A strict-correlation bound on the ground state of two electrons hopping on 7 sites of a square lattice

A finite lattice model has two spin-polarized electrons, at most one per site. The sites are A (0,0), B (0,1), C (1,1), D (2,1), E (0,2), F (1,2), G (2,2):

  A
  B C D
  E F G

The Coulomb pair energy 100/r is rounded to w = 100, 71, 50, 45, 35 at squared distances r² = 1, 2, 4, 5, 8. With n_i counting the particles on site i, the Hamiltonian is Ĥ = T + W, where W is the total repulsion and T hops with amplitude −t = −5 along the bonds AB, BC, BE, CD, CF, DG, EF, FG. E₀ is its lowest eigenvalue.

Bounds are rounded outwards (lower ones down, upper ones up). Gaps come from the printed numbers.

The pair energies are
    B   C   D   E   F   G
A 100  71  45  50  45  35
B     100  50 100  71  45
C         100  71 100  71
D              45  71 100
E                 100  50
F                     100

Upper bounds. Without hopping, the best configuration (list of occupied sites) is AG, with repulsion 35, so E₀ ≤ 35. A trial vector from diagonalizing 21 states gives E₀ ≤ 28.55, with ⟨n⟩ = A 0.79, B 0.18, C 0.01, D 0.15, E 0.03, F 0.10, G 0.74. Gaps are relative to the 6.45 that hopping gains.

Lower bounds. For any potential u, Ĥ = (T + Σ u_i n_i) + (W − Σ u_i n_i). The first part describes free fermions, and is at least the sum of its lowest filled levels, which are rounded down here. The second is classical, and is at least its minimum over the 21 configurations.
1. Take u = 0. The filled levels sum to −12.37 − 6.27 = −18.64. The classical minimum is 35, at AG. So E₀ ≥ 16.36 (gap 189%).
2. Take the mean field of the trial occupations, Σ_{j≠i} w_ij ⟨n_j⟩, rounded and shifted: u = (0, 74, 97, 71, 55, 80, 6). The filled levels sum to −0.34 + 5.27 = 4.93. The classical minimum is 50 − 145 = −95, at BD. So E₀ ≥ −90.07 (gap 1839%).
3. Maximize over u, which is Kohn–Sham theory with the strictly correlated functional, and round: u = (1, 11, 31, 5, 6, 10, 0). The filled levels sum to −5.27 − 1.87 = −7.14. The classical minimum is 45 − 11 = 34, at AF (tied with AG, BD, BG, CE and DE). So E₀ ≥ 26.86 (gap 26%).

Before u is rounded, mixtures of the free ground states and of the classical minima share one density, A 0.63, B 0.22, C 0.02, D 0.21, E 0.15, F 0.14, G 0.64 (uncertified; rounding makes them total 2.01). The determinant of the filled levels is itself a trial state, with energy at most 31.2. The gap of 1.69 has two sources: the trial vector lies 0.78 above step 3's sum of levels and 0.91 above its classical minimum. Eight of the vector's likeliest configurations are
configuration | repulsion W | Σu | W − Σu above its minimum | probability
AG | 35 | 1 | 0 | 0.587
BG | 45 | 11 | 0 | 0.135
AD | 45 | 6 | 5 | 0.099
AF | 45 | 11 | 0 | 0.094
BD | 50 | 16 | 0 | 0.037
EG | 50 | 6 | 10 | 0.014
DE | 45 | 11 | 0 | 0.011
BF | 71 | 21 | 16 | 0.0074

Changing the hopping, with u optimized anew and each gap relative to that hopping's gain:
t | E₀ ≥, with u = 0 | E₀ ≥, best u | E₀ ≤ | gap
2 | 27.5 | 33.535 | 33.837 | 26%
5 | 16.3 | 26.86 | 28.55 | 26%
20 | −39.6 | −24.44 | −18.12 | 12%
50 | −151.4 | −134.74 | −126.18 | 5.3%
200 | −710.3 | −692.49 | −682.82 | 1.3%